Rydberg blockade on a 17-site patch of the kagome lattice, at detuning Δ = 1

17 atoms sit on a triangular grid of spacing 1 (dots are empty):
 1   2   3   4
   .   5   .
 .   6   7   8
   .   .   9
 .  10  11  12
   .  13   .
14  15  16  17
A radius of 1.3 blockades 22 pairs: 1–2, 2–3, 2–5, 3–4, 3–5, 5–6, 5–7, 6–7, 7–8, 7–9, 8–9, 9–11, 9–12, 10–11, 10–13, 11–12, 11–13, 13–15, 13–16, 14–15, 15–16, 16–17. No such pair may be doubly excited. In units of half the Rabi frequency, H = −Σ σˣᵢ − Δk on the allowed configurations, where k counts excited atoms and Δ = 1. Bound the lowest energy E₀.

Bounds, including those on Hψ/ψ, ⟨k⟩ and the cliques' levels, are rounded outwards (lower ones down, upper ones up). Widths come from the printed bounds.

Keeping the blockade only inside the cliques {1,2}, {3,4}, {5,6,7}, {8}, {9,11,12}, {10,13}, {14,15}, {16,17} enlarges the space, which can only lower the energy. Each clique is then a superatom whose drive grows as √size, with lowest level −(1 + √(1 + 4×3))/2 > −2.303, −(1 + √(1 + 4×2))/2 = −2 and −(1 + √(1 + 4×1))/2 > −1.619, so E₀ ≥ −2×2.303 − 5×2 − 1.619 = −16.225.

Off-diagonal elements are ≤ 0, so E₀ ≥ min Hψ/ψ for any ψ > 0 (Barta). The N(k) configurations with k excitations leave at most F(k) atoms free to be excited. Take ψ = 0.93ᵏ. Then Hψ/ψ (last column) is lowest for an excited set that leaves the most free:
k | N | such a set | its free atoms | F | −k/0.93 − k − 0.93F ≥
0 | 1 | {} | {1…17} | 17 | −15.81
1 | 17 | {1} | {3…17} | 15 | −16.03
2 | 114 | {1,4} | {5…17} | 13 | −16.25
3 | 390 | {1,4,14} | {5…13,16,17} | 11 | −16.46
4 | 741 | {1,4,14,17} | {5…13} | 9 | −16.68
5 | 801 | {1,3,6,8,12} | {10,13…17} | 6 | −15.96
6 | 480 | {1,3,6,8,10,12} | {14,15,16,17} | 4 | −16.18
7 | 144 | {1,3,6,8,10,12,14} | {16,17} | 2 | −16.39
8 | 16 | {1,3,6,8,10,12,14,16} | {} | 0 | −16.61
So this ψ gives E₀ ≥ −16.68. From above, ψ = 1.1ᵏ weights the rows by N×1.21ᵏ ≈ 1, 20.6, 167, 691, 1588, 2078, 1506, 547, 73.5. The unrounded weights give ⟨k⟩ ≥ 4.889, so E₀ ≤ −(1 + 2/1.1)⟨k⟩ ≤ −13.77.

Now let ψ be any function of k. Barta gives E₀ ≥ −16.28 if every ratio r(k) = ψ(k+1)/ψ(k) has F(k)r(k) ≤ 16.28 − k − k/r(k−1). Rounding each down:
  r(0) = 16.28/17 → 0.957
  r(1) = (16.28 − 1 − 1/0.957)/15 → 0.949
  r(2) = (16.28 − 2 − 2/0.949)/13 → 0.936
  r(3) = (16.28 − 3 − 3/0.936)/11 → 0.915
  r(4) = (16.28 − 4 − 4/0.915)/9 → 0.878
  r(5) = (16.28 − 5 − 5/0.878)/6 → 0.93
  r(6) = (16.28 − 6 − 6/0.93)/4 → 0.957
  r(7) = (16.28 − 7 − 7/0.957)/2 → 0.982
and finally 16.28 − 8 − 8/0.982 ≈ 0.13 ≥ 0. This is a tridiagonal eigenproblem with squared off-diagonals (k+1)F(k) = 17, 30, 39, 44, 45, 36, 28, 16. Rayleigh's upper bound replaces F(k) by its mean (k+1)N(k+1)/N(k), giving 17, 2²×114/17 ≈ 26.8, 3²×390/114 ≈ 30.8, 4²×741/390 ≈ 30.4, 5²×801/741 ≈ 27.0, 6²×480/801 ≈ 21.6, 7²×144/480 ≈ 14.7, 8²×16/144 ≈ 7.11.

Or each excited atom brings its own factor:
atoms | neighbours | factor | true occupation ≈
1, 4, 14, 17 | 1: {2} | 1.15 | 0.54
6, 10 | 6: {5,7} | 1.11 | 0.51
8, 12 | 8: {7,9} | 1.31 | 0.64
2, 3, 15, 16 | 2: {1,3,5} | 0.83 | 0.13
5, 13 | 5: {2,3,6,7} | 0.8 | 0.13
7, 11 | 7: {5,6,8,9} | 0.37 | 0.02
9 | 9: {7,8,11,12} | 0.4 | 0.02
Of the 2704 configurations, none is worse than the first of these three:
  {1,3,7,11,14,16} excited, none free: −6 − 2/1.15 − 2/0.83 − 2/0.37 ≥ −15.555
  {1,4,5,8,11,14,16} excited, none free: −7 − 3/1.15 − 1/0.8 − 1/1.31 − 1/0.37 − 1/0.83 ≥ −15.530
  {1,3,6,8,11,14,16} excited, none free: −7 − 2/1.15 − 2/0.83 − 1/1.11 − 1/1.31 − 1/0.37 ≥ −15.516
So E₀ ≥ −15.555, against −16.68 with one factor.

Barta's and Rayleigh's bounds, each optimized separately, with parameters counted after symmetry and widths relative to the 6.5665 that driving provably gains below −8:
  ψ(k), from the two tridiagonal eigenvalues (8 parameters): [−16.2720, −13.8158], 37%
  a factor per excited atom (7 parameters): [−15.4929, −14.5284], 15%
  × a function of k (14 parameters): [−15.2833, −14.5308], 11%
  × a factor per free atom (18 parameters, 0.2 s): [−14.6858, −14.5642], 1.9%
  × pair factors at distance 2 in the blockade graph (25 parameters, 0.2 s): [−14.6573, −14.5645], 1.4%
  eigenvector (all 2704 configurations): [−14.5666, −14.5665]

Eigenvectors also give E₀ ≥ −13.2991 at Δ = 0.75 and −15.9345 at 1.25. By concavity in Δ, the ground state's ⟨k⟩ lies between 4(14.5665 − 13.2991) = 5.0696 and 4(15.9345 − 14.5665) = 5.472.